Electron capture from hydrogen (n = 4) into Li²⁺ (n = 10)

An electron in ℝ³ has H = −½Δ − 3/r_A − 1/r_B in atomic units, with A and B fixed R apart. In ξ = (r_A+r_B)/R and η = (r_B−r_A)/R, the level 13qσ of LiH³⁺ has axial angular momentum m = 0, no node in ξ and 12 nodes in η, and 14rσ has one more in η (the names are those of the united atom). How close do their energies E come for 100 ≤ R ≤ 170?

Bounds are rounded outwards (lower ones down, upper ones up). Percentages and the tables' bounds on the gap come from the printed numbers.

A's n = 10 parabolic state with n₁ = 0, n₂ = 9 has E ≈ −0.04500 − 1/R − 45/R² − 2150/R³, and B's n = 4 state with n₂ = 3 has E ≈ −1/32 − 3/R − 54/R² − 936/R³. To order 1/R these uncertified curves meet at 2/(11/800) = 145, and with all their terms at 146. Their combinations have 9 + 3 = 12 or 13 nodes in η.

With E = −2p²/R², 2r_Ar_B(H−E) is the sum of X = −∂(ξ²−1)∂ + p²(ξ²−1) − 4Rξ on ξ > 1 and Y = −∂(1−η²)∂ + p²(1−η²) − 2Rη on |η| < 1. Both levels use X's lowest eigenvalue α, with Y's 13th or 14th β. Those never coincide, so 13qσ and 14rσ can't cross. As α + β grows with p and vanishes at a level, the level is above a trial energy exactly when α + β > 0 there. On Laguerre and Legendre series, X and Y are diagonal plus a sum of squares. Dropping the squares beyond a cut gives exact floors under α and β, and zeroing the coefficients beyond it gives ceilings.
At R = 142.4 and p = 23.73, 13qσ has α ≤ −534.77 and β ≤ 534.63, so α + β ≤ −0.14, and 14rσ has α ≥ −534.78 and β ≥ 534.84, so α + β ≥ 0.06. In Y, 563.1(1−η²) − 284.8η crests at η = −0.25 with the value 599.1, 64.5 above 13qσ's β ≈ 534.6, so the electron has to tunnel from B to A.

At 142.4, cuts at N Laguerre and L Legendre terms give:
N | L | 13qσ | 14rσ | apart by at least | time
3 | 27 | [−0.0698, −0.0555] | [−0.0665, −0.0537] | overlap | 10 ms
3 | 30 | [−0.0566, −0.0555] | [−0.0556, −0.0552] | overlap | 20 ms
3 | 33 | [−0.055616, −0.055558] | [−0.055552, −0.055519] | 0.000006 | 20 ms
3 | 36 | [−0.055577, −0.055564] | [−0.055539, −0.055526] | 0.000025 | 20 ms
4 | 36 | [−0.0555656, −0.0555648] | [−0.0555276, −0.0555269] | 0.0000372 | 20 ms
4 | 39 | [−0.0555651, −0.0555650] | [−0.0555272, −0.0555270] | 0.0000378 | 20 ms

From 100 to 170 the two trade places. The last column has each one's probability (uncertified) of being on B's side of the crest in Y's potential.
R | 13qσ | 14rσ | gap ≤ | on B
100 | [−0.0688, −0.0687] | [−0.0634, −0.0633] | 0.0055 | 0.80, 0.27
141 | [−0.05584, −0.05583] | [−0.05572, −0.05571] | 0.00013 | 0.96, 0.04
142 | [−0.055635, −0.055634] | [−0.055586, −0.055585] | 5.0×10⁻⁵ | 0.79, 0.21
142.4 | [−0.05556501, −0.05556500] | [−0.05552704, −0.05552703] | 3.80×10⁻⁵ | 0.44, 0.56
142.8 | [−0.055509, −0.055508] | [−0.055457, −0.055456] | 5.3×10⁻⁵ | 0.13, 0.87
143.5 | [−0.05543, −0.05542] | [−0.05533, −0.05532] | 0.00011 | 0.03, 0.97
170 | [−0.0532, −0.0531] | [−0.0511, −0.0510] | 0.0022 | <0.01, >0.99

A table says nothing between its rows, but the product RE falls as R grows, by the virial theorem. So on a stretch [x, y] the gap is at least (y × 14rσ's floor at y − x × 13qσ's ceiling at x)/y. For instance,
on [163.4, 170], (163.4×0.0535 − 170×0.0511)/170 ≥ 0.000322;
on [158.4, 163.4], (158.4×0.0539 − 163.4×0.052)/163.4 ≥ 0.000250;
on [154.6, 158.4], (154.6×0.0543 − 158.4×0.0528)/158.4 ≥ 0.000197;
on [142.449, 142.513], (142.449×0.055557 − 142.513×0.055509)/142.513 ≥ 2.30×10⁻⁵;
on [142.388, 142.449], (142.388×0.055566 − 142.449×0.05552)/142.449 ≥ 2.22×10⁻⁵;
on [142.327, 142.388], (142.327×0.055576 − 142.388×0.055529)/142.388 ≥ 2.31×10⁻⁵;
on [103, 113.8], (103×0.0675 − 113.8×0.0605)/113.8 ≥ 0.000594;
on [100, 103], (100×0.0687 − 103×0.0628)/103 ≥ 0.00389.
45 stretches prove a gap of at least 2.00×10⁻⁵, 82 stretches (2.3 s) prove 3.50×10⁻⁵, and 150 stretches (4.1 s) prove 3.73×10⁻⁵. So the least gap is in [3.73×10⁻⁵, 3.80×10⁻⁵], which fixes it to 1.9%; its top end is 0.12% of hydrogen's n = 4 binding energy.

The slopes of the two series differ by 2/R² + 18/R³ − 3642/R⁴ = 9.65×10⁻⁵ at R = 142. With that, Landau–Zener theory (no bound) gives even odds of capture in one passage at the radial speed π(3.80×10⁻⁵)²/(2 ln 2 × 9.65×10⁻⁵) = 3.4×10⁻⁵.